Magnetization curves of an Ising model on the layered tetragonal lattice, with J₁, J₂, J₃, J₄ and J₆

The infinite layered tetragonal lattice consists of the integer points (x, y, z), with metric R² = 2x² + 2y² + 3z². Each site has a spin σ = ±1, and H = Σ J σᵢσⱼ, counting each pair once, with couplings labelled by symmetry class.

class | R² | example | pairs per site
1 | 2 | (0,0,0) to (1,0,0) | 2
2 | 3 | (0,0,0) to (0,0,1) | 1
3 | 4 | (0,0,0) to (1,1,0) | 2
4 | 5 | (0,0,0) to (1,0,1) | 4
6 | 8 | (0,0,0) to (2,0,0) | 2

Bound the least energy per site E₀ at each magnetization M from 0 to 1, for (J₁, J₂, J₃, J₄, J₆) = (12, 2, 3, 6, 1), (20, 17, 16, 13, 3), (5, 2, 1, 2, 1), (4, 1, 4, −1, 2) and (10, 11, 9, 10, 2).

With spatial averages M = ⟨σ⟩ and C = ⟨σᵢσⱼ⟩, the energy per site is E = 2J₁C₁ + J₂C₂ + 2J₃C₃ + 4J₄C₄ + 2J₆C₆. An inequality that holds in every state of a small cluster can be averaged over all the cluster's symmetry images. That makes it a linear constraint on these moments in any configuration, periodic or not. Below, a, b, c, … are the values on a cluster's sites, in order, and brackets give the classes of their pairs. Coexisting domains of two structures attain the chord between their points (M, E). Kanamori's method proves a chord to be E₀ by writing E minus the chord as a sum of nonnegative terms.

For (12, 2, 3, 6, 1), E = 24C₁ + 2C₂ + 6C₃ + 24C₄ + 2C₆. A search of periodic cells suggests these structures, with moments (M, C₁, C₂, C₃, C₄, C₆):
I: σ = −1 only where x + y ≡ 0 mod 2 (2-site cell); (0, −1, 1, 1, −1, 1); E = −38
II: σ = −1 only where x − y ≡ 0 mod 3 (3-site cell); (1/3, −1/3, 1, 1/3, −1/3, −1/3); E = −38/3
III: σ = −1 only at (0,0,0), with periods (1,1,1), (1,−1,1), (−1,1,1) (4-site cell); (1/2, 0, 0, 0, 0, 1); E = 2
IV: σ = −1 only where x + 2y + 3z ≡ 0 mod 6 (6-site cell); (2/3, 1/3, 1/3, 1/3, 1/3, 1/3); E = 58/3
V: σ = +1 everywhere; (1, 1, 1, 1, 1, 1); E = 58

On the pair a (0,0,0), b (1,0,1) [in class 4], L₁ = ⟨(1−a)(1−b)⟩ = 1 − 2M + C₄ ≥ 0.
On (0,0,0), (1,0,0) [in class 1], L₂ = ⟨(1−a)(1−b)⟩ = 1 − 2M + C₁ ≥ 0.
On the tetrahedron a (0,0,0), b (1,1,0), c (1,0,1), d (0,1,1) [ab, cd in class 3; ac, ad, bc, bd in 4], ⟨(a+b+c+d−1)²⟩ = 5 − 8M + 4C₃ + 8C₄ ≥ 1, as the sum is odd, so L₃ = 1 − 2M + C₃ + 2C₄ ≥ 0.
On a (−1,0,0), b (0,0,0), c (1,0,0), d (0,0,1) [ab, bc in 1; bd in 2; ad, cd in 4; ac in 6], ⟨(a+b+c+d−1)²⟩ = 5 − 8M + 4C₁ + 2C₂ + 4C₄ + 2C₆ ≥ 1, so L₄ = 2 − 4M + 2C₁ + C₂ + 2C₄ + C₆ ≥ 0.
Chord I–II is exact, as E − (76M − 38) = 8L₁ + 20L₂ + 6L₃ + 2L₄ ≥ 0.
On a (−1,0,0), b (0,0,0), c (1,0,0), d (0,1,0), e (0,0,1) [ab, bc, bd in 1; be in 2; ad, cd in 3; ae, ce, de in 4; ac in 6], ⟨(a+b+c+d+e−2)²⟩ = 9 − 20M + 6C₁ + 2C₂ + 4C₃ + 6C₄ + 2C₆ ≥ 1, so L₅ = 4 − 10M + 3C₁ + C₂ + 2C₃ + 3C₄ + C₆ ≥ 0.
Chord II–III is exact, as E − (88M − 42) = 14L₁ + 18L₂ + 2L₃ + 2L₅ ≥ 0.
On (0,0,0), (1,1,0) [in class 3], L₆ = ⟨(1−a)(1−b)⟩ = 1 − 2M + C₃ ≥ 0.
On (0,0,0), (0,0,1) [in class 2], L₇ = ⟨(1−a)(1−b)⟩ = 1 − 2M + C₂ ≥ 0.
On a (0,−1,0), b (−1,0,0), c (0,0,0), d (1,0,0), e (0,1,0), f (0,0,1) [ac, bc, cd, ce in 1; cf in 2; ab, ad, be, de in 3; af, bf, df, ef in 4; ae, bd in 6], ⟨(a+b+c+d+e+f−3)²⟩ = 15 − 36M + 8C₁ + 2C₂ + 8C₃ + 8C₄ + 4C₆ ≥ 1, so L₈ = 7 − 18M + 4C₁ + C₂ + 4C₃ + 4C₄ + 2C₆ ≥ 0.
Chord III–IV is exact, as E − (104M − 50) = 20L₁ + 20L₂ + 2L₆ + L₇ + L₈ ≥ 0.
On (0,0,0), (2,0,0) [in class 6], L₉ = ⟨(1−a)(1−b)⟩ = 1 − 2M + C₆ ≥ 0.
Chord IV–V is exact, as E − (116M − 58) = 24L₁ + 24L₂ + 6L₆ + 2L₇ + 2L₉ ≥ 0.

So in a field, with energy E − hM, M = 0 for 0 < h < 76, M = 1/3 for 76 < h < 88, M = 1/2 for 88 < h < 104, M = 2/3 for 104 < h < 116 and M = 1 for h > 116. A linear program at fixed M also bounds E₀, starting from the range that the one-site moment leaves each term alone (Fréchet's inequalities). The table gives its bound at the M of I, II, III and IV as larger clusters are admitted, and the worst gap there, relative to the 38 by which I beats a random arrangement with the same M, which has E = 0.

M | 0 | 1/3 | 1/2 | 2/3 | gap
each term alone (Fréchet) | −58 | −58/3 | 0 | 58/3 | 53%
plus L on ≤ 4 sites | −38 | −38/3 | 0 | 58/3 | 5.3%
plus L on ≤ 5 sites | −38 | −38/3 | 2 | 58/3 | 0
plus L on ≤ 6 sites | −38 | −38/3 | 2 | 58/3 | 0

For (20, 17, 16, 13, 3), E = 40C₁ + 17C₂ + 32C₃ + 52C₄ + 6C₆. The candidates are:
VI: σ = −1 only where y + z ≡ 0 mod 2 (2-site cell); (0, 0, −1, −1, 0, 1); E = −43
VII: σ = −1 only where x + 2y + 3z ≡ 0, 2 mod 6 (6-site cell); (1/3, 0, −1/3, −1/3, 0, 1/3); E = −43/3
III: M = 1/2, E = 6
IV: M = 2/3, E = 49
V: M = 1, E = 147

On the rectangle a (0,0,0), b (1,0,0), c (0,0,1), d (1,0,1) [ab, cd in 1; ac, bd in 2; ad, bc in 4], ⟨(a+b+c+d−1)²⟩ = 5 − 8M + 4C₁ + 4C₂ + 4C₄ ≥ 1, so L₁₀ = 1 − 2M + C₁ + C₂ + C₄ ≥ 0.
On the square a (0,0,0), b (1,0,0), c (0,1,0), d (1,1,0) [ab, ac, bd, cd in 1; ad, bc in 3], ⟨(a+b+c+d−1)²⟩ = 5 − 8M + 8C₁ + 4C₃ ≥ 1, so L₁₁ = 1 − 2M + 2C₁ + C₃ ≥ 0.
On the sites of L₈, ⟨(a+b+c+d+e+f−1)²⟩ = 7 − 12M + 8C₁ + 2C₂ + 8C₃ + 8C₄ + 4C₆ ≥ 1, so L₁₂ = 3 − 6M + 4C₁ + C₂ + 4C₃ + 4C₄ + 2C₆ ≥ 0.
Chord VI–VII is exact, as E − (86M − 43) = 13L₃ + 14L₁₀ + 7L₁₁ + 3L₁₂ ≥ 0.
Chord VII–III is exact, as E − (122M − 55) = 13L₃ + 3L₈ + 14L₁₀ + 7L₁₁ ≥ 0.
Chord III–IV is exact, as E − (258M − 123) = 40L₁ + 28L₂ + 20L₆ + 14L₇ + 3L₈ ≥ 0.
Chord IV–V is exact, as E − (294M − 147) = 52L₁ + 40L₂ + 32L₆ + 17L₇ + 6L₉ ≥ 0.
So M = 0 for 0 < h < 86, M = 1/3 for 86 < h < 122, M = 1/2 for 122 < h < 258, M = 2/3 for 258 < h < 294 and M = 1 for h > 294. At M = 0 the linear program's bound, with Fréchet's inequalities always kept, drops from −43 to −55 without L₃, −57 without L₁₀, −243/5 without L₁₁ and −55 without L₁₂. No other single L matters there.

For (5, 2, 1, 2, 1), E = 10C₁ + 2C₂ + 2C₃ + 8C₄ + 2C₆. The candidates are:
I: M = 0, E = −12
II: M = 1/3, E = −4
VIII: σ = −1 only where x − y + 2z ≡ 0 mod 4 (4-site cell); (1/2, 0, 0, 1/2, 0, 0); E = 1
IV: M = 2/3, E = 8
V: M = 1, E = 24

Chord I–II is exact, as E − (24M − 12) = 6L₂ + 2L₃ + 2L₄ ≥ 0.
Chord II–VIII is exact, as E − (30M − 14) = 3L₁ + 5L₂ + L₄ + L₅ ≥ 0.
Chord VIII–IV is exact, as E − (42M − 20) = 6L₁ + 8L₂ + (3/2)L₇ + (1/2)L₈ + L₉ ≥ 0.
Chord IV–V is exact, as E − (48M − 24) = 8L₁ + 10L₂ + 2L₆ + 2L₇ + 2L₉ ≥ 0.
So M = 0 for 0 < h < 24, M = 1/3 for 24 < h < 30, M = 1/2 for 30 < h < 42, M = 2/3 for 42 < h < 48 and M = 1 for h > 48. At M = 0 the linear program's bound drops from −12 to −14 without L₄. No other single L matters there.

For (4, 1, 4, −1, 2), E = 8C₁ + C₂ + 8C₃ − 4C₄ + 4C₆. The candidates are:
IX: σ = −1 only where 2x + y + 2z ≡ 0, 1 mod 4 (4-site cell); (0, −1/2, −1, 0, 1/2, 0); E = −7
X: σ = −1 only where x + 2y − z ≡ 0, 2 mod 5 (5-site cell); (1/5, −1/5, −3/5, −1/5, 1/5, −1/5); E = −27/5
XI: σ = −1 only where 2x + y + 2z ≡ 0 mod 4 (4-site cell); (1/2, 0, 0, 0, 1/2, 1/2); E = 0
XII: σ = −1 only where x + 2y − z ≡ 0 mod 5 (5-site cell); (3/5, 1/5, 1/5, 1/5, 2/5, 1/5); E = 13/5
V: M = 1, E = 17

On the centred square a (0,−1,0), b (−1,0,0), c (0,0,0), d (1,0,0), e (0,1,0) [ac, bc, cd, ce in 1; ab, ad, be, de in 3; ae, bd in 6], ⟨(a+b+c+d+e)²⟩ = 5 + 8C₁ + 8C₃ + 4C₆ ≥ 1, so L₁₃ = 1 + 2C₁ + 2C₃ + C₆ ≥ 0.
On the sites of L₈, ⟨(a+b+c+d+e−f−1)²⟩ = 7 − 8M + 8C₁ − 2C₂ + 8C₃ − 8C₄ + 4C₆ ≥ 1, so L₁₄ = 3 − 4M + 4C₁ − C₂ + 4C₃ − 4C₄ + 2C₆ ≥ 0.
Chord IX–X is exact, as E − (8M − 7) = 2L₇ + 2L₁₃ + L₁₄ ≥ 0.
On the sites of L₁₃, ⟨(a+b+c+d+e−2)²⟩ = 9 − 20M + 8C₁ + 8C₃ + 4C₆ ≥ 1, so L₁₅ = 2 − 5M + 2C₁ + 2C₃ + C₆ ≥ 0.
Chord X–XI is exact, as E − (18M − 9) = 2L₇ + L₁₄ + 2L₁₅ ≥ 0.
On a (0,−1,0), b (−1,0,0), c (1,0,0), d (0,1,0), e (0,0,1) [ab, ac, bd, cd in 3; ae, be, ce, de in 4; ad, bc in 6], ⟨(a+b+c+d−e−2)²⟩ = 9 − 12M + 8C₃ − 8C₄ + 4C₆ ≥ 1, so L₁₆ = 2 − 3M + 2C₃ − 2C₄ + C₆ ≥ 0.
Chord XI–XII is exact, as E − (26M − 13) = 4L₂ + L₇ + 2L₁₅ + 2L₁₆ ≥ 0.
Chord XII–V is exact, as E − (36M − 19) = 8L₂ + 4L₆ + L₇ + 2L₉ + 2L₁₆ ≥ 0.
So M = 0 for 0 < h < 8, M = 1/5 for 8 < h < 18, M = 1/2 for 18 < h < 26, M = 3/5 for 26 < h < 36 and M = 1 for h > 36. At M = 0 the linear program's bound drops from −7 to −8 without L₁₃ and −9 without L₁₄. No other single L matters there.

For (10, 11, 9, 10, 2), E = 20C₁ + 11C₂ + 18C₃ + 40C₄ + 4C₆. The candidates are:
I: M = 0, E = −27
XIII: σ = −1 only where 3x + 2y + 5z ≡ 0, 1, 4, 5 mod 10 (10-site cell); (1/5, −2/5, 1/5, 1/5, −2/5, 1/5); E = −87/5
VII: M = 1/3, E = −25/3
III: M = 1/2, E = 4
IV: M = 2/3, E = 31
V: M = 1, E = 93

On the sites of L₈, ⟨(a+b+2c+d+e+2f−1)²⟩ = 13 − 16M + 16C₁ + 8C₂ + 8C₃ + 16C₄ + 4C₆ ≥ 1, so L₁₇ = 3 − 4M + 4C₁ + 2C₂ + 2C₃ + 4C₄ + C₆ ≥ 0.
Chord I–XIII is exact, as E − (48M − 27) = 11L₃ + L₄ + 4L₁₀ + L₁₁ + 3L₁₇ ≥ 0.
On a (0,−1,0), b (−1,0,0), c (0,0,0), d (1,0,0), e (0,1,0), f (0,0,1), add these lines, whose means follow the arrows:
  −3(a + b + d + e) − 5(c + f) → −22M
  2(ac + bc + cd + ce) → 8C₁
  3cf → 3C₂
  ab + ad + be + de → 4C₃
  2(af + bf + df + ef) → 8C₄
  ae + bd → 2C₆
Over 2⁶ states the least sum is −9, so L₁₈ = 9 − 22M + 8C₁ + 3C₂ + 4C₃ + 8C₄ + 2C₆ ≥ 0.
Chord XIII–VII is exact, as E − (68M − 31) = 10L₃ + 6L₁₀ + (1/2)L₁₂ + (3/2)L₁₈ ≥ 0.
Chord VII–III is exact, as E − (74M − 33) = 10L₃ + (1/2)L₈ + 6L₁₀ + (3/2)L₁₈ ≥ 0.
Chord III–IV is exact, as E − (162M − 77) = 32L₁ + 12L₂ + 10L₆ + 9L₇ + 2L₈ ≥ 0.
Chord IV–V is exact, as E − (186M − 93) = 40L₁ + 20L₂ + 18L₆ + 11L₇ + 4L₉ ≥ 0.
So M = 0 for 0 < h < 48, M = 1/5 for 48 < h < 68, M = 1/3 for 68 < h < 74, M = 1/2 for 74 < h < 162, M = 2/3 for 162 < h < 186 and M = 1 for h > 186. At M = 0 the linear program's bound drops from −27 to −45 without L₃, −29 without L₁₀ and −29 without L₁₇. No other single L matters there.

The searches whose results were kept took 0.1 s, with candidate clusters and inequalities already listed.